Delsarte–Yudin and Cohn–Woo three-point bounds for 15 axes on ℝP³ with the Coulomb repulsion 1/r

N = 15 undirected axes in ℝ⁴ act as classical particles. Two at an angle θ have the distance r = sin θ. (As unit quaternions they are orientations of a rigid body, and θ is half the rotation angle.) The energy E sums 1/r over all 105 pairs, and E₀ is its minimum.

Bounds are rounded outwards (lower ones down, upper ones up). The percentages that pairs and triples leave or close come from the printed bounds, and shares of the slack are rounded so that they add up.

With t = cos²θ, a pair has f(t) = 1/(1 − t)^(1/2). The zonal polynomials of ℝP³ are P₁ = (4t − 1)/3, P₂ = (16t² − 12t + 1)/5, P₃ = (64t³ − 80t² + 24t − 1)/7, P₄ = (256t⁴ − 448t³ + 240t² − 40t + 1)/9, … By the addition theorem, each structure factor S_k = 1 + (2/15) Σ_pairs P_k(t) is a sum of squares. For h = Σ c_k P_k,
E = 112.5 c₀ − 7.5 h(1) + Σ_pairs (f − h) + 7.5 Σ_(k≥1) c_k S_k,
so E₀ ≥ 112.5 c₀ − 7.5 h(1) if h ≤ f and c₁, c₂, … ≥ 0.

Where should h touch f? The uniform moments are ⟨t^j⟩ = 1/4, 1/8, 5/64, … If S₁ to S_m vanished, a particle's 14 partners would have Σ t^j = 15⟨t^j⟩ − 1 = 11/4, 7/8, 11/64, … up to j = m. Rule m, the Gauss or Radau quadrature for these sums, puts w partners at each root t of a polynomial. As f's derivatives are nonnegative, its Hermite interpolant there is an h ≤ f. Each has c_k ≥ 0, and proves E₀ ≥ 7.5 Σ w f. The last column is the rule's own 1 + Σ w P_(m+1)(t), which no real configuration can make negative. All entries are calculated from the unrounded t and w.
m | polynomial | t (w) | f(t) | lower bound | S_(m+1)
1 | 56t − 11 | 0.196 (14) | 1.116 | 117.13 | −1.1
2 | t(22t − 7) | 0 (5.36), 7/22 (8.64) | 1.000, 1.211 | 118.681 | 0.97
At m = 3, 16t² − 1 has a root outside (0, 1). Rule 2 has S₄ = 2.3, S₅ = −0.39, S₆ = 1.5, S₇ = 1.3, S₈ = 0.87. Imposing S_k ≥ 0 up to k = 14 gives 118.714.

For an explicit h of degree 2, round the nodes to 0, 0.3, 0.3 (doubled where h is tangent). Calculated unrounded and shown to 5 decimals, f's divided differences are
order 0: 1, 1.19523, 1.19523
order 1: 0.65076, 0.85373
order 2: 0.67658
h = 1 + 0.65076t + 0.67658t(t − 0.3)
= 1 + 0.44779t + 0.67658t²
= 1.19652 + 0.71642 P₁ + 0.21143 P₂.
Here f − h = t(t − 0.3)² f⁽³⁾(ξ)/6 ≥ 0, h(1) = 2.1244 and E₀ ≥ 118.67.

Could real particles follow rule 2? Call its shells A, B. The polynomials ℓ_a = Σ ℓ_ak P_k that are 1 on shell a and 0 on the others are 0.2143 − 2.3571 P₁, 0.7857 + 2.3571 P₁. Sums of their products would be uniform averages, so a pair in shell c, at t, would carry 15 Σ ℓ_ak ℓ_bk P_k(t)/n_k − ℓ_a(1)δ_bc − ℓ_b(1)δ_ac triangles with the other sides a and b, where n_k = 1, 9 counts harmonics. The table uses the unrounded t and ℓ.
ab on c | Gram determinant (best signs) | count
AA on A | 1 | 1.888
AB on A | 0.682 | 2.469
BB on A | 0.364 | 6.173
AA on B | 0.682 | 1.531
AB on B | 0.364 | 3.827
BB on B | 0.404 | 3.816
The counts aren't all integers.

For three distinct particles x, y, z let u = x·y, v = x·z, p = y·z − uv and q = (1 − u²)(1 − v²). The zonal polynomials of the azimuths about x become Q₀ = 1, Q₁ = p, Q₂ = (3p² − q)/2, Q₃ = (5p³ − 3pq)/2, Q₄ = (35p⁴ − 30p²q + 3q²)/8, Q₅ = (63p⁵ − 70p³q + 15pq²)/8, … Averaged over triples, for i, j of the parity of k, M_k[i, j] = 13⟨u^i v^j Q_k⟩ + ⟨u^(i+j) (1 − u²)^k⟩ is positive semidefinite, by the same addition theorem, and the Gram determinant requires q ≥ p². A semidefinite program adds this up to total degree D, and interval arithmetic verifies its bound.
D | moments | nearest shells t (w) with w > 0.06, uncertified | lower bound | seconds
8 | 14 | 0.01 (5.8), 0.33 (8.2) | no gain | 0.2
12 | 33 | 0 (4.5), 0.09 (1.8), 0.33 (7.4), 0.41 (0.4) | 118.7419 | 0.2
16 | 63 | 0 (3.2), 0.06 (3.2), 0.28 (1.1), 0.35 (6.5) | 118.7737 | 0.7
20 | 107 | 0.0002 (3.6), 0.05 (1.3), 0.1 (1.9), 0.34 (7.1), 0.4 (0.2) | 118.7764 | 3.3
24 | 168 | 0.003 (4), 0.09 (2.7), 0.34 (7.3) | 118.7768 | 33

The best of 1000 numerical descents has, numerically, 2 kinds of site (9 + 6). Its pairs lie at t = 0 (×27), 1/16 (×18), 1/4 (×24), 3/8 (×36), where f = 1.000, 1.033, 1.155, 1.265. Its verified energy gives 118.7768 ≤ E₀ ≤ 118.8400. Random positions average 133.69, so the correlation energy (the amount that the upper bound saves) is 14.85. Pairs alone leave 0.85% of the correlation energy. Triples close 0% of that at D = 8, 22.1% at D = 12, 47.4% at D = 16, 49.5% at D = 20 and 49.8% at D = 24, leaving 0.43%.

At D = 16 the gain over pairs (uncertified) falls to 93% without q ≥ p², 16% without M₁, 6% without M₂, 15% without M₃, 81% without M₄ and 55% without M₅. It stays above 95% without M₀. These tests don't cover the other constraints. At D = 24, S₁ to S₆ are 0.00011, 0.0094, 1.1, 1.9, 0.26, 0.94 in the relaxed optimum and 0, 0.030, 1.1, 1.9, 0.28, 1.0 in the trial. On the trial, the certificate's slack comes from M₂ (46%), M₄ (28%), M₅ (16%) and smaller terms (10%). No pair's slack can exceed the gap, so interval bounds on it show that a ground state has every r ≥ 0.24.